A sum of squares for the XXZ model on an open chain of four sites

Each site has a spin ½ with Pauli matrices X, Y, Z, and a string is a product of these. Enclose the lowest eigenvalue E₀ of
  (a) H = −X₁X₂ − Y₁Y₂ − 4X₂X₃ − 4Y₂Y₃ − X₃X₄ − Y₃Y₄ + 2Z₁Z₂ + 3Z₂Z₃ + 2Z₃Z₄
  (b) H = −X₁X₂ − Y₁Y₂ − X₂X₃ − Y₂Y₃ − X₃X₄ − Y₃Y₄ − Z₁Z₂ + Z₂Z₃ − Z₃Z₄

Bounds are rounded outwards (lower ones down, upper ones up). Unless stated otherwise, percentages come from the rounded numbers as printed.

(a) Giving each term its own lowest eigenvalue, E₀ ≥ −19. The aim is to write the energy as a constant plus squares A†A, whose means cannot be negative. H is unchanged by the site permutation (1 4)(2 3). Average the ground state over the group that this generates, and write ≃ between operators that then have equal means. Then H ≃ −2X₁X₂ − 2Y₁Y₂ − 4X₂X₃ − 4Y₂Y₃ + 4Z₁Z₂ + 3Z₂Z₃. In A†A, two strings with real coefficients leave a cross term only if they commute, and a relative factor i reverses that. Take
  A₁ = 2 − 4X₁X₂ + Y₁Y₂ − 2iZ₁X₂Y₃ + 6iX₁Z₂Y₃ − 2X₁X₃
    A₁†A₁ = 65 − 16X₁X₂ − 20Y₁Y₂ − 8X₁X₃ + 8Z₁Z₂ + 16Y₁Y₃ − 48Y₂Y₃ + 16X₂X₃ + 24Z₂Z₃
  A₂ = 8 − 8X₂X₃ + 5Z₃Z₄ + 2iZ₂X₃Y₄ + X₂X₄
    A₂†A₂ = 158 − 128X₂X₃ + 80Z₃Z₄ + 16X₂X₄ − 32Y₂Y₄ − 16X₃X₄ ≃ 158 − 128X₂X₃ + 80Z₁Z₂ + 16X₁X₃ − 32Y₁Y₃ − 16X₁X₂
Let W = 2A₁†A₁ + A₂†A₂, and compare it with the energy term by term:
operator | coefficient in W | in 24H
X₁X₂ | 2·(−16) − 16 = −48 | −48
Y₁Y₂ | 2·(−20) = −40 | −48
X₂X₃ | 2·16 − 128 = −96 | −96
Y₂Y₃ | 2·(−48) = −96 | −96
Z₁Z₂ | 2·8 + 80 = 96 | 96
Z₂Z₃ | 2·24 = 48 | 72
X₁X₃ | 2·(−8) + 16 = 0 | 0
Y₁Y₃ | 2·16 − 32 = 0 | 0
1 | 2·65 + 158 = 288 | 0
So 24H ≃ W − 288 − 8Y₁Y₂ + 24Z₂Z₃. As ⟨W⟩ ≥ 0 and no string's mean exceeds 1 in size, E₀ ≥ (−288 − 8 − 24)/24 = −40/3 ≥ −13.3334.

For an upper bound, take these blocks side by side (unnormalized, with Z = 1 on ↑):
  |↑↓↓⟩ + 5|↓↑↓⟩ + 3|↓↓↑⟩ on sites 1, 2 and 3, with ⟨X₃⟩ = ⟨Y₃⟩ = 0, ⟨Z₃⟩ = ⟨Z₁Z₂⟩ = −17/35, ⟨X₁X₂⟩ = ⟨Y₁Y₂⟩ = 2/7, ⟨X₂X₃⟩ = ⟨Y₂Y₃⟩ = 6/7, ⟨Z₂Z₃⟩ = −33/35
  |↑⟩ on site 4, with ⟨X₄⟩ = ⟨Y₄⟩ = 0, ⟨Z₄⟩ = 1
A term's mean is the product of its parts' means in the blocks. This gives ⟨H⟩ = −2/7 − 2/7 − 4·(6/7) − 4·(6/7) + 2·(−17/35) + 3·(−33/35) + 2·(−17/35) = −61/5 = −12.2.

Hence −13.3334 ≤ E₀ ≤ −12.2, a gap of 9.3% of the trial energy's depth below the spectrum's mean (at 0). Numerically (uncertified) E₀ ≈ −12.9339, so the upper bound has 65% of the slack. Of the unrounded lower bound's slack in the ground state, in shares rounded to add up, the squares in turn hold 6%, 10%, and the leftover terms 84%.

(b) Term by term, E₀ ≥ −9. Average as before. Then H ≃ −2X₁X₂ − 2Y₁Y₂ − X₂X₃ − Y₂Y₃ − 2Z₁Z₂ + Z₂Z₃. Take
  A₁ = 6X₃X₄ − 4iY₂Z₃X₄ + 7iZ₂Y₃X₄ − 9X₂X₄ + 6Y₂Y₄
    A₁†A₁ = 218 − 174Y₂Y₃ − 156Z₂Z₃ − 164X₂X₃ − 48Z₃Z₄ + 108Z₂Z₄ ≃ 218 − 174Y₂Y₃ − 156Z₂Z₃ − 164X₂X₃ − 48Z₁Z₂ + 108Z₁Z₃
  A₂ = 3Z₁ − 9Z₂ − 6Z₃ − 5iY₁X₂ + 5iX₁Y₂
    A₂†A₂ = 176 − 104Z₁Z₂ − 36Z₁Z₃ − 120X₁X₂ − 120Y₁Y₂ + 108Z₂Z₃
Let W = A₁†A₁ + 3A₂†A₂:
operator | in W | in 180H
X₁X₂ | 3·(−120) = −360 | −360
Y₁Y₂ | 3·(−120) = −360 | −360
X₂X₃ | −164 | −180
Y₂Y₃ | −174 | −180
Z₁Z₂ | −48 + 3·(−104) = −360 | −360
Z₂Z₃ | −156 + 3·108 = 168 | 180
Z₁Z₃ | 108 + 3·(−36) = 0 | 0
1 | 218 + 3·176 = 746 | 0
So 180H ≃ W − 746 − 16X₂X₃ − 6Y₂Y₃ + 12Z₂Z₃. Thus E₀ ≥ (−746 − 16 − 6 − 12)/180 = −13/3 ≥ −4.3334.

For an upper bound, start from the state with X₁X₂ = Y₁Y₂ = X₃X₄ = Y₃Y₄ = 1. With c = cos θ and s = sin θ, U = exp(iθG/2) has U†PU = cP + i·sPG if P anticommutes with G. Apply U in turn for
  G = Y₁Z₂X₃, c₁ = 3/5, s₁ = 4/5
  G = Y₂Z₃X₄, c₂ = 3/5, s₂ = −4/5
Only products of the fixed strings have nonzero means in the starting state, so ⟨X₁X₂⟩ = ⟨X₃X₄⟩ = c₂ = 3/5, ⟨Y₁Y₂⟩ = ⟨Y₃Y₄⟩ = c₁ = 3/5, ⟨X₂X₃⟩ = s₁ = 4/5, ⟨Y₂Y₃⟩ = −s₂ = 4/5, ⟨Z₁Z₂⟩ = ⟨Z₃Z₄⟩ = −c₁c₂ = −9/25, ⟨Z₂Z₃⟩ = s₁s₂ = −16/25. This gives ⟨H⟩ = −3/5 − 3/5 − 4/5 − 4/5 − 3/5 − 3/5 + 9/25 − 16/25 + 9/25 = −3.92.

Hence −4.3334 ≤ E₀ ≤ −3.92, a gap of 11% of the trial energy's depth below the spectrum's mean (at 0). Numerically E₀ ≈ −4.2915, so the upper bound has 90% of the slack. The squares hold 24%, 3%, and the leftover terms 73%.